Proving Temple's hypothesis for ¹A′, ³A′ and ³A″ in LiH₂³⁺ (triangle with sides R and 3R/2 at 60°, R = 1.25 bohr)

Two electrons move in the continuum around fixed nuclei: H(1) is a distance R from Li and H(2) is 3R/2 from it, at an angle of 60°, where R = 1.25. In atomic units Ĥ = h₁ + h₂ + 1/r₁₂, with h = −∇²/2 − 1/r_H(1) − 3/r_Li − 1/r_H(2). Energies omit the nuclear repulsion, 3/1.25 + 1/1.654 + 3/1.875 ≈ 4.605. The point group is Cs, with H(1) at (0.88, 0, 0), Li at (−0.29, −0.46, 0) and H(2) at (−0.0179, 1.39, 0). In each of the sectors ¹A′ (totally symmetric), ³A′ and ³A″ (transforming like z), the levels are E₀ ≤ E₁ ≤ …, with each multiplet counted once. How much repulsion must a bound on E₁ keep for Temple's inequality to bound E₀?

Bounds are rounded outwards (lower ones and ρ down, upper ones up). Gaps and widths come from the printed numbers, and the gaps are rounded up.

For a normalized ψ of K symmetrized correlated Gaussians, λ = ⟨Ĥ⟩ is an upper bound and r = (Ĥ − λ)ψ is the residual. If λ < ρ ≤ E₁, then (Ĥ − E₀)(Ĥ − ρ) ≥ 0, which gives Temple's E₀ ≥ λ − ‖r‖²/(ρ − λ). Even with half its kinetic energy, h is certified to stay above −11. So with T the electrons' kinetic energy and any s > 0, Ĥ + c ≥ (T + s)/2 for c = 22 + s/2. Dividing the product by Ĥ + c discounts the residual's short wavelengths, and gives the weighted bound E₀ ≥ λ − μ(ρ + c)/(ρ − λ) for a certified μ ≥ 2⟨r|(T + s)⁻¹|r⟩. Both norms are rounded up far enough to cover the rounding of λ.

The states of h below −0.95 are counted by the eigenvalues above 1 of its Birman–Schwinger kernel. Expanding that in 1518 Sturmians, with a bound on the rest, shows that eigenvalue number 15 is at most 0.955, so there are only 14: 10×a′ + 4×a″. Gaussian orbitals |i⟩ approximate those, and 6×a′ + 2×a″ more, marked °, allow for correlation. Bounds on their residuals prove h ≥ Σ eᵢ|i⟩⟨i| − 0.95(1 − P), where P projects on all 22. These are the main ones used below, with their radius about the centre of charge, their mean inverse distance from each kind of centre (which shows where they sit) and their e:

orbital | √⟨r²⟩ | ⟨1/r_H(1)⟩ | ⟨1/r_Li⟩ | ⟨1/r_H(2)⟩ | e
1a′ | 0.767 | 0.84 | 2.98 | 0.54 | −5.855
2a′ | 1.28 | 1.26 | 0.92 | 0.86 | −2.957
3a′ | 1.49 | 0.85 | 0.79 | 0.83 | −2.459
1a″ | 1.54 | 0.67 | 0.85 | 0.52 | −2.219
4a′ | 2.0 | 0.51 | 0.84 | 0.39 | −1.955
5a′ | 2.0 | 0.57 | 0.66 | 0.84 | −1.616
2a″ | 2.4 | 0.48 | 0.51 | 0.51 | −1.340
7a′ | 2.8 | 0.49 | 0.47 | 0.43 | −1.292
3a″ | 2.5 | 0.48 | 0.47 | 0.41 | −1.255
9a′ | 3.2 | 0.42 | 0.42 | 0.38 | −1.168
4a″ | 3.3 | 0.37 | 0.43 | 0.32 | −1.107
13a′° | 2.1 | 0.81 | 1.24 | 0.63 | −0.421
15a′° | 2.1 | 0.68 | 1.11 | 0.85 | −0.284

Without repulsion a configuration has its bare energy, the sum of its e. A state with an electron outside P is only known to lie above −5.855 − 0.95 = −6.805, a ceiling on every bound from these orbitals. Bazley's projection restores part of the repulsion: by Cauchy–Schwarz, 1/r₁₂ is at least the operator that is (Q r₁₂ Q)⁻¹ on a set Q of configurations and 0 elsewhere, so that replacement lowers every level. A bound is set either by an eigenvalue of the matrix inside Q or by something left outside. Q starts from the lowest two configurations. Each later step adds the lowest one outside if that holds the bound down, and otherwise the one that gains most at that step. The first few give a certificate: with their bare energies D on a diagonal and a rounded matrix M ≥ Q r₁₂ Q, completing squares in D + M⁻¹ − x leaves as many negative ones as there are eigenvalues below x. That is done with the exact M⁻¹ and shown rounded, without terms under 0.0005, and rounding M and x can leave it a little below the table's row for the same configurations. The conclusions use each table's last row, and not these short certificates. Each table also shows how far below λ the two bounds on E₀ fall with that ρ, rounded up.

¹A′ has 16·17/2 (a′⊗a′) + 6·7/2 (a″⊗a″) = 157 configurations. With K = 256 (26 s), λ = −10.0074800, ‖r‖² = 0.308, s = 5, c = 24.5 and μ = 2.17×10⁻⁶.

added to Q | its bare energy | ρ set by | ρ | ρ − λ | Temple gap | weighted gap
nothing |  | 1a′ 2a′ | −8.812 | 1.1954800 | 0.258 | 0.0000285
(1a′)² | −5.855 − 5.855 = −11.710 | 1a′ 2a′ | −8.812 | 1.1954800 | 0.258 | 0.0000285
1a′ 2a′ | −5.855 − 2.957 = −8.812 | 1a′ 3a′ | −8.314 | 1.6934800 | 0.182 | 0.0000208
1a′ 3a′ | −5.855 − 2.459 = −8.314 | Q's matrix | −8.106 | 1.9014800 | 0.162 | 0.0000188
1a′ 5a′ | −5.855 − 1.616 = −7.471 | Q's matrix | −8.095 | 1.9124800 | 0.162 | 0.0000187
1a′ 13a′° | −5.855 − 0.421 = −6.276 | Q's matrix | −8.084 | 1.9234800 | 0.161 | 0.0000186
1a′ 7a′ | −5.855 − 1.292 = −7.147 | Q's matrix | −8.070 | 1.9374800 | 0.159 | 0.0000185
all 157 |  | Q's matrix | −8.009 | 1.9984800 | 0.155 | 0.0000180

Dropping the repulsion already gives ρ > λ. For the first three, with x = −8.107:

rows of M | rows of M⁻¹, to four decimals | diagonal of D + M⁻¹ − x
0.737  −0.166  0.009 | 1.3922  0.1573  0.0037 | −2.2108
−0.166  1.472  −0.116 | 0.1573  0.7011  0.0515 | −0.0039
0.009  −0.116  1.551 | 0.0037  0.0515  0.6486 | 0.4416

The quadratic form is about −2.211(v₁ − 0.071v₂ − 0.002v₃)² + 0.442(v₃ + 0.117v₂)² + 0.0013v₂². Outside Q nothing is below 1a′ 4a′ at −7.810, so E₁ ≥ −8.107, against the table's −8.106.

³A′ has 16·15/2 (a′⊗a′) + 6·5/2 (a″⊗a″) = 135 configurations. With K = 256 (25 s), λ = −8.115671, ‖r‖² = 0.362, s = 5, c = 24.5 and μ = 1.31×10⁻⁵.

added to Q | its bare energy | ρ set by | ρ | ρ − λ | Temple gap | weighted gap
nothing |  | 1a′ 3a′ | −8.314 | −0.198329 | no bound | no bound
1a′ 2a′ | −5.855 − 2.957 = −8.812 | Q's matrix | −8.182 | −0.066329 | no bound | no bound
1a′ 3a′ | −5.855 − 2.459 = −8.314 | 1a′ 4a′ | −7.810 | 0.305671 | 1.19 | 0.000716
1a′ 4a′ | −5.855 − 1.955 = −7.810 | Q's matrix | −7.702 | 0.413671 | 0.876 | 0.000532
1a′ 9a′ | −5.855 − 1.168 = −7.023 | Q's matrix | −7.691 | 0.424671 | 0.853 | 0.000519
1a′ 15a′° | −5.855 − 0.284 = −6.139 | Q's matrix | −7.682 | 0.433671 | 0.835 | 0.000509
3a′ 4a′ | −2.459 − 1.955 = −4.414 | Q's matrix | −7.677 | 0.438671 | 0.826 | 0.000503
all 135 |  | Q's matrix | −7.649 | 0.466671 | 0.776 | 0.000474

In this order it takes two configurations to lift ρ above λ. For the first three, with x = −7.703:

rows of M | rows of M⁻¹, to four decimals | diagonal of D + M⁻¹ − x
1.588  −0.097  −0.115 | 0.6348  0.0362  0.0398 | −0.4742
−0.097  1.648  0.049 | 0.0362  0.6094  −0.0144 | −0.0016
−0.115  0.049  1.788 | 0.0398  −0.0144  0.5622 | 0.4552

The quadratic form is about −0.474(v₁ − 0.076v₂ − 0.084v₃)² + 0.459(v₃ − 0.025v₂)² + 0.0008v₂². Outside Q nothing is below 1a′ 5a′ at −7.471, so E₁ ≥ −7.703, against the table's −7.702.

³A″ has 16·6 (a′⊗a″) = 96 configurations. With K = 256 (41 s), λ = −7.372782, ‖r‖² = 0.512, s = 5, c = 24.5 and μ = 1.73×10⁻⁵.

added to Q | its bare energy | ρ set by | ρ | ρ − λ | Temple gap | weighted gap
nothing |  | 1a′ 2a″ | −7.195 | 0.177782 | 2.88 | 0.001684
1a′ 1a″ | −5.855 − 2.219 = −8.074 | 1a′ 2a″ | −7.195 | 0.177782 | 2.88 | 0.001684
1a′ 2a″ | −5.855 − 1.340 = −7.195 | 1a′ 3a″ | −7.110 | 0.262782 | 1.95 | 0.001145
1a′ 3a″ | −5.855 − 1.255 = −7.110 | 1a′ 4a″ | −6.962 | 0.410782 | 1.25 | 0.000739
1a′ 4a″ | −5.855 − 1.107 = −6.962 | ceiling | −6.805 | 0.567782 | 0.902 | 0.000540

Dropping the repulsion already gives ρ > λ. For the first three, with x = −6.774:

rows of M | rows of M⁻¹, to four decimals | diagonal of D + M⁻¹ − x
1.580  −0.237  −0.010 | 0.6423  0.0625  0.0034 | −0.6577
−0.237  2.436  −0.031 | 0.0625  0.4167  0.0055 | −0.0043
−0.010  −0.031  2.478 | 0.0034  0.0055  0.4036 | 0.0676

The quadratic form is about −0.658(v₁ − 0.095v₂ − 0.005v₃)² + 0.0677(v₃ + 0.086v₂)² + 0.0011v₂². Outside Q nothing is below 1a′ 4a″ at −6.962, so E₁ ≥ −6.962.

Below, E₀ is enclosed by λ and the smallest gap. Separate Ritz calculations bound E₁ from above. The width of E₀'s enclosure is given relative to the ionization energy (the ion's ground energy, from a separate trial function, less this level's upper bound: −5.854 + 10.007 = 4.153 for ¹A′, −5.854 + 8.115 = 2.261 for ³A′, −5.854 + 7.372 = 1.518 for ³A″).

sector | leading configurations of E₀ → E₁ (uncertified) | E₀ | width | E₁ | E₁ − E₀
¹A′ | (1a′)² (96%) → 1a′ 2a′ (90%) | [−10.0074980, −10.0074800] | 0.00043% | [−8.009, −7.957] | [1.998, 2.051]
³A′ | 1a′ 2a′ (97%) → 1a′ 3a′ (95%) | [−8.116145, −8.115671] | 0.021% | [−7.649, −7.631] | [0.466, 0.486]
³A″ | 1a′ 1a″ (95%) → not identified | [−7.373322, −7.372782] | 0.036% | [−6.805, −6.703] | [0.567, 0.671]

The second Ritz value of ψ's Gaussians, −7.611 in ³A′, is above E₁ and would be a false ρ. The lowest triplet is ³A′, as the same methods give ³A″ ≥ −7.373322.